Ground state of 11 particles with the inverse-cube repulsion 1/r³ in a 3D quartic trap

11 identical classical particles move in 3 dimensions, each with the energy U = ρ⁴/4 at distance ρ from the centre. Each of the 55 pairs adds v = 1/r³, with r the straight-line distance. Enclose the lowest energy E₀ over all configurations.

Bounds are rounded outwards (lower ones down, upper ones up). Gaps come from the printed bounds.

The tangent in r² at r = 1.84 gives v ≥ 0.40131 − 0.071122r² (rounded outwards). As Σ_pairs r² ≤ 11 Σρ², each particle is left with U − 0.782342ρ² ≥ −0.61206, and E₀ ≥ 15.33.

The best of 600 numerical descents (point group C2v), with its particles grouped by ρ, and with distances and energies from the unrounded positions:
particles | ρ | nearest r | ΣU | Σv within
11 | 1.3 to 1.36 | 1.31 to 1.4 | 8.482 | 11.309
The total, verified and rounded up, gives E₀ ≤ 19.80.

Let K(x, x′) = Σ_m K_m(ρ, ρ′) P_m(cos γ), with Legendre polynomials of the angle γ at the centre. If each K_m is a positive semidefinite form in a few functions of ρ, then Σ_ij K, with i = j included, is a sum of squares. Subtracting it and sharing the one-body terms among the pairs gives E₀ ≥ 55 min [v − 2K(x, x′) + W(x) + W(x′)] with W = [U − K(x, x)]/10. With functions adapted to the trial configuration above, a semidefinite program picks K at sampled positions, and the minimum is then bounded rigorously on small cells, and far out by the growth of U. Its dual, the relaxed optimum, is a pair distribution that no configuration need have. The table gives its (uncertified) particle count and mean ρ. Gaps are relative to 11a|v′(a)| = 14.3, with a = 1.32 the median nearest distance.
functions for m = 0, 1, … | relaxed optimum | lower bound | gap | seconds
3 1 1 | 11 at 1.27 | 17.38 | 17% | 5.2
3 2 1 1 | 11 at 1.32 | 19.23 | 4.0% | 7.3
4 2 2 1 1 1 | 11 at 1.32 | 19.55 | 1.7% | 5.6
5 3 3 2 2 1 1 | 11 at 1.32 | 19.55 | 1.7% | 6.7
5 4 3 3 2 2 2 1 1 0 1 | 11 at 1.32 | 19.57 | 1.6% | 6.1

A harmonic costs nothing on a thin shell where its own sum vanishes. On the trial's largest row, the unrounded angles give Σ_ij P_m(cos γ) = 0.002, 0.11, 0.25, 1.29, 13.7, 36.84, 3.12, 2.41, 8.03, 12.59 for m = 1 to 10. Of the best kernel's gap of 0.23 (with shares from unrounded values), 38% is the trial's Σ_ij K, led by m = 4 (15%), m = 3 (8%), m = 2 (6%) and m = 7 (5%). Passing from sampled positions to whole cells loses 2%, and the rest is pairs above the minimum.

In all, 19.57 ≤ E₀ ≤ 19.80, a gap of 1.6% against the tangent's 31%.